Exact dimer ground states of a spin-(2, 2, ½) chain with one dimer and a lone spin per cell

Each cell n ∈ ℤ has spins aₙ, bₙ and cₙ of lengths 2, 2 and ½ (ħ = 1), in that order. With Tₙ = aₙ + bₙ,

H = D + λV, D = Σₙ 0.5 Tₙ², V = Σₙ [bₙ·Tₙ₊₁ + cₙ·Tₙ − bₙ₊₁·Tₙ].

Singlets on these dimers have energy 0. Bracket the range −λ₋ ≤ λ ≤ λ₊ in which no state is lower.

Bounds are rounded outwards (lower ones down, upper ones up), but values after ≈ are rounded to the nearest. Percentages come from the printed bounds.

If C is a spin, or a sum of spins, outside a dimer of total spin T, and has length at most ℓ, then −r T²/2 ≤ C·T ≤ ℓ T²/2, with r = 1 for ℓ = ½ and ℓ + 1 otherwise, the triplet being the worst case. H ≥ 0 as long as each dimer's term in D pays for its terms in λV.

For λ > 0, the terms of V, grouped by dimer, obey (bₙ₋₁ + cₙ)·Tₙ − bₙ₊₁·Tₙ ≥ −(7/2 + 2) Tₙ²/2, so λ₊ ≥ 2/11.

Any state with ⟨λV⟩ < 0 wins once |λ| > ⟨D⟩/|⟨V⟩|. Trial states that gained little or nothing are left out. As a product state that repeats every cell, couple c₁ + a₂ (spin 5/2) with b₁ to total spin ½, pointing up, so that ⟨b₁·c₁⟩ = −7/5, ⟨b₁·a₂⟩ = −28/5, ⟨cᶻ₁⟩ = 7/30, ⟨aᶻ₂⟩ = 14/15 and ⟨bᶻ₁⟩ = −2/3. Per cell this has ⟨D⟩ = 242/45 and ⟨V⟩ = −154/25, so λ₊ ≤ 55/63 ≈ 0.8730. The best state of a finite run, with singlets and unpolarized lone spins elsewhere, gives λ₊ ≤ 0.3912 on a₁…b₂ (total spin ½) and 0.3423 on a₁…c₂ (0). Matrix-product states of bond dimension χ give λ₊ ≤ 1.4860/4.7931 ≤ 0.3101 (χ = 4), 0.8233/3.0534 ≤ 0.2697 (χ = 8), 0.5600/2.2080 ≤ 0.2537 (χ = 16) and 0.5248/2.1064 ≤ 0.2492 (χ = 32). Sharing each term among its copies in a cluster, equally or optimally, gives these lower bounds on λ₊:

best cluster tried of each length | equal shares | optimized | short of 0.2492 by | time
a₁…b₂ | 0.195 | 0.200 | 20% | 0.07 s
a₁…c₂ | 0.200 | 0.200 | 20% | 0.1 s
b₁…b₃ | 0.165 | 0.209 | 16% | 3 s

So 0.209 ≤ λ₊ ≤ 0.2492. The lower bound comes from the row b₁…b₃, and the upper from the state with χ = 32, by separate certificates that are not printed.

For λ < 0, the terms of −V, grouped by dimer, obey bₙ₊₁·Tₙ − (bₙ₋₁ + cₙ)·Tₙ ≥ −(3 + 5/2) Tₙ²/2, so λ₋ ≥ 2/11.

As a product state that repeats every cell, couple a₁ + c₁ (spin 5/2) with b₂ to total spin ½, pointing up, so that ⟨a₁·b₂⟩ = −28/5, ⟨c₁·b₂⟩ = −7/5, ⟨aᶻ₁⟩ = 14/15, ⟨cᶻ₁⟩ = 7/30 and ⟨bᶻ₂⟩ = −2/3. Per cell this has ⟨D⟩ = 242/45 and ⟨V⟩ = 262/45, so λ₋ ≤ 121/131 ≈ 0.9237. Finite runs give λ₋ ≤ 0.4297 on a₁…b₂ (total spin 3/2) and 0.3984 on a₁…c₂ (2). Matrix-product states give λ₋ ≤ 1.8850/5.5368 ≤ 0.3405 (χ = 4), 0.9506/3.3637 ≤ 0.2827 (χ = 8), 0.5538/2.1432 ≤ 0.2584 (χ = 16) and 0.5458/2.1316 ≤ 0.2561 (χ = 32). Clusters give these lower bounds on λ₋:

best cluster tried of each length | equal shares | optimized | short of 0.2561 by | time
a₁…b₂ | 0.214 | 0.216 | 16% | 0.07 s
a₁…c₂ | 0.217 | 0.217 | 15% | 0.2 s
b₁…b₃ | 0.188 | 0.218 | 15% | 3 s

So 0.218 ≤ λ₋ ≤ 0.2561. The lower bound comes from the row b₁…b₃, and the upper from the state with χ = 32, by separate certificates that are not printed.